Free energy of the three-state Potts antiferromagnet on a two-dimensional net with coordination 2, 3 and 5

The infinite net has sites A, B and C in each cell (x,y). The bonds are A–B, A–B(−1,0), B–C, B–C(1,0), B–C(0,−1) and their translates, where a bare letter means cell 0. Each site has one of the colours a, b, c, and δᵢⱼ is 1 for equal colours and 0 otherwise. The Boltzmann weight has a factor (1/10)^δᵢⱼ for each bond. Z sums these weights on a box of N sites with free boundaries. Bound p = lim (ln Z)/N, which is −βf per site.

Bounds are rounded outwards (lower ones down, upper ones up). Gaps and percentages come from the printed numbers.

Give the states a, b, c independent probabilities (79/159, 1/159, 79/159) on A; (1/258, 128/129, 1/258) on B; (1/2, 0, 1/2) on C. By Gibbs–Bogoliubov, p is at least any state's entropy plus its mean log weight, here 0.4903 + 0.0106 ln(1/10), so p ≥ 0.4658.

Order the sites by y, then x, then letter, and write the weight as a product of one factor W per site, which depends on that site and on a few earlier ones, its shield. Summing over the last site turns its W into a number R(shield), and so on backwards, so each site multiplies Z by between min R and max R. Moving a positive factor from some sites in one W to their translates in another leaves p unchanged, and can make R more even. Each site is numbered 0, and its shield 1, 2, … is the first k of its list, but always includes those before the semicolon, with which it interacts.
A: B(−1,0); C(0,−1), C(1,−1), C(2,−1), C(−1,0), C(3,−1), C(−2,0), C(4,−1)
B: A, C(0,−1); B(−1,0), C(1,−1), C(2,−1), C(−1,0), C(3,−1), C(−2,0)
C: B, B(−1,0); C(−1,0), C(−2,0), C(1,−1), C(2,−1), C(−3,0), C(3,−1)
Shield states are listed up to permuting the colours.

With nothing moved, only the sites that interact with site 0 matter.
A: W = (1/10)^δ₀₁, and R = 1/10 + 2 = 21/10 always.
B: W = (1/10)^(δ₀₁ + δ₀₂), so R(aa) = 1/100 + 2 = 201/100, R(ab) = 2×1/10 + 1 = 6/5.
C: W = (1/10)^(δ₀₁ + δ₀₂), so R(aa) = 1/100 + 2 = 201/100, R(ab) = 2×1/10 + 1 = 6/5.
Hence 21/10 × 6/5 × 6/5 ≤ e^(3p) ≤ 21/10 × 201/100 × 201/100, and 0.368 ≤ p ≤ 0.713.

At k = 2, move factors from 1,2 of B to 0,2 of A.
A: W = (1/10)^δ₀₁ · (3/2)^δ₀₂, so R(aa) = 3/20 + 2 = 43/20, R(ab) = 1/10 + 3/2 + 1 = 13/5.
B: W = (1/10)^(δ₀₁ + δ₀₂) · (2/3)^δ₁₂, so R(aa) = 1/150 + 2×2/3 = 67/50, R(ab) = 2×1/10 + 1 = 6/5.
C: W = (1/10)^(δ₀₁ + δ₀₂), so R(aa) = 1/100 + 2 = 201/100, R(ab) = 2×1/10 + 1 = 6/5.
Hence 43/20 × 6/5 × 6/5 ≤ e^(3p) ≤ 13/5 × 67/50 × 201/100, and 0.376 ≤ p ≤ 0.649.

At k = 3, move factors from 1,2 of B to 0,2 of A and 1,2 of C to 0,3 of B.
A: W = (1/10)^δ₀₁ · (3/2)^δ₀₂, so R(aaa) = R(aab) = 3/20 + 2 = 43/20, R(aba) = R(abb) = R(abc) = 1/10 + 3/2 + 1 = 13/5.
B: W = (1/10)^(δ₀₁ + δ₀₂) · (2/3)^δ₁₂ · (5/3)^δ₀₃, so R(aaa) = 1/90 + 2×2/3 = 121/90, R(aab) = 1/150 + 10/9 + 2/3 = 803/450, R(aba) = R(abb) = 1/6 + 1/10 + 1 = 19/15, R(abc) = 2×1/10 + 5/3 = 28/15.
C: W = (1/10)^(δ₀₁ + δ₀₂) · (3/5)^δ₁₂, so R(aaa) = R(aab) = 3/500 + 2×3/5 = 603/500, R(aba) = R(abb) = R(abc) = 2×1/10 + 1 = 6/5.
Hence 43/20 × 19/15 × 6/5 ≤ e^(3p) ≤ 13/5 × 28/15 × 603/500, and 0.394 ≤ p ≤ 0.589.

Next, arbitrary moved factors are optimized for each side separately, the lower one by a local search. The upper bound is then the Markov entropy decomposition, which replaces the entropy per site by that of a site given its shield. Gaps are relative to Δ = p + 0.1806, the gain over uniformly random states, which is 0.712 at the midpoint of the best bounds.
k | shield states | p ≥ | p ≤ | gap/Δ | time
1 | 5 | 0.477 | 0.713 | 33% | 0.2 s
2 | 6 | 0.493 | 0.634 | 20% | 0.2 s
3 | 15 | 0.503 | 0.576 | 10% | 0.4 s
4 | 42 | 0.506 | 0.558 | 7.3% | 0.4 s
5 | 123 | 0.510 | 0.553 | 6.0% | 0.6 s
6 | 366 | 0.518 | 0.547 | 4.1% | 2 s
7 | 1,095 | 0.521 | 0.545 | 3.4% | 14 s
8 | 3,282 | 0.521 | 0.542 | 2.9% | 14 s

Adding C(1,−1) for A, B(−1,0) for B and C(−1,0) for C at k = 3 divides the gap by 1.9, while adding C(4,−1) for A, C(−2,0) for B and C(3,−1) for C at k = 8 removes 13% of it. The Bethe approximation, 0.5149, lies 0.86% of Δ below the best lower bound. At k = 6, the upper bound is 0.713 with nothing moved, no better with one-site factors, 0.563 with pairs, 0.550 with triples and 0.547 with four-site factors, as with all factors.

The local distribution that attains the k = 8 upper bound has, uncertified, ⟨δᵢⱼ⟩ = 0.030, against 0.006 in the product state.